Bottom of the lowest band, from local energies, in a body-centred cubic lattice with space group Ia3̄d

A particle in the infinite continuum has H = −∇² + V, where

V = C₁
C₁ = sin 2x cos y sin z + cyclic

Lengths are in units of a/2π and energies of (2πħ/a)²/2m, for a cube of side a. Reciprocal vectors G = (h, j, l) have integer entries with h + j + l even, and |G|² = h² + j² + l². Bound the least energy E₀, which is measured from V's mean. “+ cyclic” adds the two images, under x → y → z → x, of all the terms before it in its sum.

Bounds are rounded outwards (lower ones down, upper ones up). Percentages come from the printed numbers.

Term by term V ≥ −(1×3) = −3, and subdividing the cell proves V ≥ v = −1.01. To improve on E₀ ≥ −1.01, write H = (∇ + ∇S)†·(∇ + ∇S) + ε, with S real and periodic. Here ε = V + ∇²S − |∇S|² is the local energy of exp(−S). The first term is nonnegative and annihilates exp(−S), so min ε ≤ E₀ ≤ max ε (Barta).

Build S from C₁. Each symmetrized wave C below has −∇²C = tC, so its coefficient in ∇Cᵢ·∇Cⱼ is that in CᵢCⱼ times (tᵢ + tⱼ − t)/2.

wave | t | size at most
C₁ | 6 | 3
C₂ = cos(2x + 2y) + cos(2x − 2y) + cyclic | 8 | 6
C₃ = sin 3x sin 2y cos z − cos 3x sin y sin 2z + cyclic | 14 | 6
C₄ = cos 4x + cos 4y + cos 4z | 16 | 3
C₅ = cos 4x cos 2y − cos 4x cos 2z + cyclic | 20 | 6
C₆ = cos 3x sin 3y sin 2z + cyclic | 22 | 3
C₇ = cos 4x cos 2y cos 2z + cyclic | 24 | 3

C₁² = 3/8 + (1/4) C₁ − (1/16) C₂ + (1/4) C₃ − (1/8) C₄ − (1/8) C₅ − (1/4) C₆ + (1/8) C₇, so |∇C₁|² = 9/4 + (3/4) C₁ − (1/8) C₂ − (1/4) C₃ + (1/4) C₄ + (1/2) C₅ + (5/4) C₆ − (3/4) C₇

For S = s₁C₁, ε has mean −2.25 s₁², and its terms include C₁ times 1 − 6 s₁ − 0.75 s₁².

The coefficient 1/6 would make ∇²S cancel V. Tuned for a term-by-term estimate, S = 0.16 C₁ gives
ε = −0.0576 + 0.0208 C₁ + 0.0032 C₂ + 0.0064 C₃ − 0.0064 C₄ − 0.0128 C₅ − 0.032 C₆ + 0.0192 C₇.
The waves add up to at most 0.36960 in size, so E₀ ≥ −0.4272.

At (0, 0, π/2), ε ≈ −0.1024, and subdivision proves −0.1163 ≤ ε ≤ 0.061 everywhere.

Since min ε is concave in S, it can be maximized numerically, and then proved by subdivision. The listed waves join S in order of their terms' sizes in the last ε above. The shortfall is measured from the upper end of −0.05966 ≤ E₀ ≤ −0.05965, which Ritz's method and a Schur complement give in 687 fully symmetric functions (the ground state is positive, so it has that symmetry).

waves in S | rounded coefficient of C₁ | E₀ ≥ | relative shortfall | time
C₁ | 0.16 | −0.1134 | 90% | 2.5 s
+ C₅, C₆ | 0.16 | −0.1024 | 72% | 0.5 s
+ C₂, C₃, C₄, C₇ | 0.16 | −0.0625 | 4.8% | 0.7 s
+ 7 more from the previous row's ε | 0.16 | −0.0613 | 2.8% | 1.4 s

Add one wave to C₁ and optimize again. C₂ with a rounded coefficient of 0.0010 gives E₀ ≥ −0.1076 (removing 11% of the shortfall), C₃ with −0.00077 gives −0.1094 (7.4%), C₄ with −0.00024 gives −0.1113 (3.9%), C₅ with −0.00098 gives −0.1082 (9.7%) and C₆ with −0.0011 gives −0.1031 (19%). C₇ removes little or nothing.

Second-order perturbation theory gives −1²×(3/8)/6 ≈ −0.06250, which is provably too low, by about 4.8% of |E₀|.